The spin of five strongly repelling electrons on a six-site cluster with nine bonds

The six sites have one orbital each, and the nine bonds are 1–2–3–4–5, 1–4, 2–4, 2–5, 2–6 and 4–6. The Hamiltonian is H = −t Σ hᵢⱼ + U Σ nᵢ↑nᵢ↓, where hᵢⱼ = Σσ (c†ᵢσ cⱼσ + h.c.) hops along a bond. Here t = 1, so energies are in units of t.

This finite Hubbard model holds five electrons, and E(S) is its lowest energy with total spin S. Which spin does the ground state have at large U, and from which U on can that be proved?

Each U that suffices for the proof is rounded up, as are bounds marked ≤. Ratios come from the printed numbers.

The one-electron levels are −3.3723, 0 (three times), 1 and 2.3723. The fully polarized state fills the lowest five, for an energy of −2.3723 at any U. There is one hole, and the product of the matrix elements −t is negative around the loop through sites 1, 2 and 4, so Nagaoka's sign condition fails. Let T be the hopping, P project on states with no doubly occupied site, and Q = 1 − P. At U = ∞ only PTP is left.

S | multiplets in P | in Q | lowest of T | lowest of PTP
1/2 | 30 | 180 | −6.7446 | −2.5616
3/2 | 24 | 60 | −6.7446 | −2.7913
5/2 | 6 | 0 | −2.3723 | −2.3723

The quartet wins at U = ∞, and since that state feels no repulsion, its energy E* ≈ −2.7913 is an upper bound at every U. For another spin, let γ be the height of PTP above E*, and κ the depth of T below E*, so that Q(H − E*)Q ≥ U − κ. With B = QTP, the Schur complement shows that this spin lies above E* once U > κ + ‖B(PTP − E*)⁻¹B†‖, and more crudely once U > κ + ‖B‖²/γ. For S = 1/2 the crude value is about 3.9533 + 18.93/0.2297. Keeping all of QHQ gives the exact U at which the spin passes E*. Each value is rounded up and verified (0.03 s in all), and covers every larger U. S = 5/2 has no states in Q, and stays above E*.

S | κ | γ | ‖B‖² | U that suffices: crude | with the resolvent | with all of QHQ
1/2 | 3.9533 | 0.2297 | 18.93 | 86.4 | 66.6 | 61

So the ground state is a quartet for every U ≥ 61. The crude test asks for 1.42 times that, and the resolvent for 1.09 times. The quartet's own energy is lower at finite U, and an upper bound found at one U holds for all smaller U. Using it in place of E* extends the proof a step at a time.

from U | E(3/2) ≤ | first other spin to reach it | proved down to U
61 | −3.0520 | 1/2 | 27.6
27.6 | −3.3499 | 1/2 | 16.4
16.4 | −3.6885 | 1/2 | 10.8
10.8 | −4.0638 | 1/2 | 7.39
7.39 | −4.4740 | 1/2 | 5.14
5.14 | −4.8947 | 1/2 | 3.59
3.59 | −5.2951 | 1/2 | 2.5
2.5 | −5.6490 | 1/2 | 1.73

Together these prove S = 3/2 for all U ≥ 1.73, where we stop. Uncertified values of E(S) − E*, for the spins that depend on U, are:

U | S = 1/2 | S = 3/2
2 | −2.725 | −3.044
5 | −1.714 | −2.135
10 | −0.964 | −1.351
20 | −0.430 | −0.752
50 | −0.049 | −0.316
100 | 0.088 | −0.160
200 | 0.158 | −0.081

Other electron numbers N < 6 go the same way.

N | E* | other S | κ | γ | ‖B‖² | U with the resolvent | with all of QHQ
2 | −5.0000 (S = 0) | 1 | −1.6277 | 1.6277 | 0.00 | 0 | 0
3 | −4.6097 (S = 1/2) | 3/2 | −1.2374 | 1.2374 | 0.00 | 0 | 0
4 | −4.2749 (S = 0) | 1 | 2.4697 | 0.1701 | 16.00 | 63.8 | 58
4 | the same | 2 | −0.9026 | 0.9026 | 0.00 | 0 | 0